Barta's bound for the XXZ model on a 10-site fragment of the triangular lattice

For 10 spins 1/2, H = Σ (−SᵢˣSⱼˣ − SᵢʸSⱼʸ + SᵢᶻSⱼᶻ) over 13 bonds: 1–2, 1–3, 2–3, 3–5, 3–6, 4–5, 5–6, 5–8, 6–7, 6–8, 8–9, 8–10, 9–10. Bound the lowest energy E with total Sᶻ = 0, and the step from E to the lowest energy with Sᶻ = 1.

Bounds are rounded outwards (lower ones down, upper ones up) unless marked “about”. Errors and the step's range come from the printed bounds.

Every exchange element is −1/2, though the graph has odd loops, so E ≥ min Hψ/ψ for any ψ > 0 on the 252 configurations with 5 spins down. If a counts antiparallel bonds, ψ = 1 has Hψ/ψ = 3.25 − a. As a is at most 10 and averages 13×2×5×5/(10×9) = 65/9, −6.75 ≤ E ≤ −3.972.

Take ψ = tᵃ with t = 1.33. Exchanging an antiparallel bond's spins adds −½t^(the change in a) to the diagonal energy. The worst configuration at each a:
a | configurations | down spins of the worst | Hψ/ψ
10 | 8 | {1,3,4,7,8} | −1.75 − ½(1 + 2t⁻¹ + 5t⁻² + 2t⁻⁴) ≥ −4.735
9 | 52 | {1,3,4,6,9} | −1.25 − ½(6 + 2t⁻¹ + t⁻²) ≥ −5.285
8 | 56 | {1,3,5,6,9} | −0.75 − ½(t² + 2t + 4 + t⁻²) ≥ −5.248
7 | 60 | {1,3,4,5,9} | −0.25 − ½(3t² + 4) ≥ −4.904
6 | 40 | {1,3,5,6,8} | 0.25 − ½(2t³ + 3t² + 1) ≥ −5.256
5 | 24 | {3,4,5,6,8} | 0.75 − ½(t³ + 4t²) ≥ −3.965
4 | 8 | {3…7} | 1.25 − ½(2t⁴ + 2t²) ≥ −3.648
3 | 4 | {1…5} | 1.75 − ½(2t⁴ + t²) ≥ −2.264
So E ≥ −5.285. Raising t worsens the row a = 6, and lowering it a = 9. Numerically, those values of a hold 2.5% and 50% of the true state's weight.

For comparison, H is half the sum of the stars of 1, 2 and 4 bonds around every site, with the minima −(1 + 2)/4, −(2 + 2)/4 and −(4 + 2)/4, so E ≥ ½(−2×0.75 − 4×1 − 4×1.5) = −5.75.

The eigenvector certifies −4.85020 ≤ E ≤ −4.85019. Barta's and Rayleigh's bounds, each optimized, with parameters counted after symmetry and errors relative to that upper end:
  tᵃ (1 parameter): −5.282 (8.9%) and −4.746 (2.1%)
  a factor per bond (5 parameters): −4.963 (2.3%) and −4.8446 (0.12%)
  + pairs at distance 2 (8 parameters): −4.921 (1.5%) and −4.8466 (0.074%)
  + all pairs (9 parameters): −4.915 (1.3%) and −4.8468 (0.070%)
Rayleigh's best t is about 1.440, and at its unrounded value Barta's bound is about −6.3.

With 4 spins down, such functions give [−4.822, −4.7372]. So by them alone the step lies between −4.822 + 4.8468 = 0.0248 and −4.7372 + 4.915 = 0.1778. That sector's eigenvector certifies [−4.73999, −4.73998], and the two eigenvectors narrow the difference to [0.1102, 0.11022].